An off-centre donor in a flat parabolic wire

The confinement has ω_x = 4. In effective atomic units and without spin, H = ½p² + 8(x − 0.5)² − 1/r. Enclose E, the lowest level with odd parity under y → −y, in the 2D continuum.

Bounds, including intermediate ones, are rounded outwards (lower ones down, upper ones up), and each ε up to which W ≥ 0 is proved is rounded down. Gaps and percentages come from the printed numbers.

Expanded, H = H₀ − 1/r with H₀ = ½p² + 8x² − 8x + 2. Its normal modes have Ω = 4 along x, and motion along y is free. So its spectrum in the sector starts at E₀ = 2.

Dropping the harmonic terms leaves the Coulomb level n = 3/2, so E ≥ −2/9. Giving 0.205p² to the attraction puts its level n = 3/2 at −(2/9)/0.41. Then H₀ − 0.205p² starts at 2·√0.59 ≥ 1.5362. Together, E ≥ 0.9941. From above, the trial function r e^(−λr) with n, abs(m) = 3/2, 1 has ⟨H⟩ = 0.5λ² − (2/3)λ + 2 + 10/λ², and λ = 2.3 gives E ≤ 5.0021.

To prove E ≥ ε, show that H − ε has no negative eigenvalue. For a share t of the kinetic energy, write H − ε = [t(p² + λ²)/2 − 1/r] + W. The bracket is diagonal in the Sturmians, which are Coulomb functions with the common exponent λ and ⟨1/r⟩ = 1. Its entries are tλn − 1, with n = radial nodes + |m| + ½, so only the first few are negative. If W ≥ 0, then W ≥ WP(PWP)⁻¹PW for any projector P (Aronszajn), and with P on a few Sturmians that leaves a finite matrix. For one function φ, with w = ⟨s, Wφ⟩ on each Sturmian s, the determinant changes sign, so that one negative eigenvalue is lifted, if ⟨φ, Wφ⟩ + Σw²/(tλn − 1) < 0. Sturmians left out of a table have w = 0.

Take t = 0.17, λ = 3 and ε = 1.05. Then H₀ − 0.085p² starts at 2·√0.83 ≥ 1.8220. That is at least ε + tλ²/2 = 1.815, so W ≥ 0. For the single Sturmian φ with n, abs(m) = 3/2, 1,
  Wφ = [3.735/r − 3.55 + 8x² − 8x]φ.
The table has each operator's element between s and φ at λ = 1. By scaling, w is their sum with the weights −3.55/3 ≈ −1.18333, 8/3³ ≈ 0.296296 and −8/3² ≈ −0.888889, plus 3.735 for s = φ.
s (n, abs(m)) | overlap | x² | x | w | tλn − 1 | w²/(tλn − 1)
3/2, 1 | 3/2 | 15/8 | 0 | 2.516 | −0.235 | −26.94
5/2, 1 | −√3/2 | −15√3/8 | 0 | 0.06254 | 0.275 | 0.014
5/2, 2 | 0 | 0 | 5√3/4 | −1.925 | 0.275 | 13.48
7/2, 1 | 0 | 15√6/16 | 0 | 0.6804 | 0.785 | 0.5897
7/2, 2 | 0 | 0 | −√15/4 | 0.8607 | 0.785 | 0.9437
7/2, 3 | 0 | 21√10/16 | 0 | 1.230 | 0.785 | 1.927
9/2, 1 | 0 | −3√10/16 | 0 | −0.1757 | 1.295 | 0.024
9/2, 3 | 0 | −3√70/16 | 0 | −0.4648 | 1.295 | 0.1668
The last column and ⟨φ, Wφ⟩ = 2.516 add up to −7.3 < 0. That lifts the bracket's only negative entry, so E ≥ 1.05.

Now P takes all Sturmians with n ≤ N. The upper bound is Rayleigh–Ritz's in the same shells, with its own λ, and both are checked in interval arithmetic.
N | functions | λ | t | lower | upper | gap/binding | seconds, given λ
3/2 | 1 | 2.9 | 0.18 | 1.05 | 5.1 | 11 | 0.02
5/2 | 3 | 3 | 0.13 | 1.28 | 2.65 | 3.9 | 0.01
7/2 | 6 | 2.4 | 0.17 | 1.33 | 2.50 | 3.3 | 0.02
11/2 | 15 | 3 | 0.101 | 1.43 | 1.98 | 1.5 | 0.02
15/2 | 28 | 3 | 0.09 | 1.49 | 1.80 | 0.87 | 0.02
21/2 | 55 | 4 | 0.049 | 1.552 | 1.697 | 0.41 | 0.02
29/2 | 105 | 4 | 0.044 | 1.594 | 1.661 | 0.19 | 0.03
41/2 | 210 | 5 | 0.027 | 1.628 | 1.6475 | 0.055 | 0.09
57/2 | 406 | 5 | 0.026 | 1.6413 | 1.64467 | 0.0095 | 0.4
73/2 | 666 | 5 | 0.026 | 1.64373 | 1.64432 | 0.0017 | 1
The binding energy obeys 0.35568 ≤ E₀ − E ≤ 0.35627, and relative gaps use its lower end. The earlier lower bounds fall short of the best upper one by 525% (free atom), 183% (shared kinetic energy) and 167% (one-function projection).

Keeping only the lowest angular momenta, at N = 41/2 and the same λ, with t searched afresh:
max abs(m) | its weight in ψ at N = 73/2 (uncertified) | lower | upper
1 | 0.5334 | 0.87 | 4.7
2 | 0.1410 | 1.20 | 2.44
3 | 0.1174 | 1.28 | 2.40
4 | 0.0888 | 1.37 | 1.98
5 | 0.0285 | 1.41 | 1.96

At N = 41/2 and λ = 5, a small t leaves more Sturmians with tλn < 1, and a large t makes W ≥ 0 fail sooner:
t | 1/(tλ) | W ≥ 0 is proved up to ε = | lower
0.003 | 66.7 | 1.9594 | none found
0.007 | 28.6 | 1.9054 | none found
0.01 | 20.0 | 1.8649 | −1.6
0.027 | 7.41 | 1.6353 | 1.628
0.053 | 3.77 | 1.2837 | 1.283

The best Ritz function's moments (uncertified), with the first trial's in brackets, are ⟨1/r⟩ ≈ 0.612 (1.53), ⟨x²⟩ ≈ 0.364 (0.236), ⟨y²⟩ ≈ 5.27 (0.709) and ⟨x⟩ ≈ 0.489 (0).

Other levels, bounded the same way:
sector | level | lower | upper | level − E ≥ | ≤
even in y | 1 | −0.10699 | −0.10696 | −1.75131 | −1.75069

Varying a factor on the confining frequencies:
factor | E₀ | binding at least | at most
0.3 | 0.6 | 0.33784 | 0.33786
0.7 | 1.4 | 0.35268 | 0.35329
1 | 2 | 0.35568 | 0.35627
1.4 | 2.8 | 0.355 | 0.368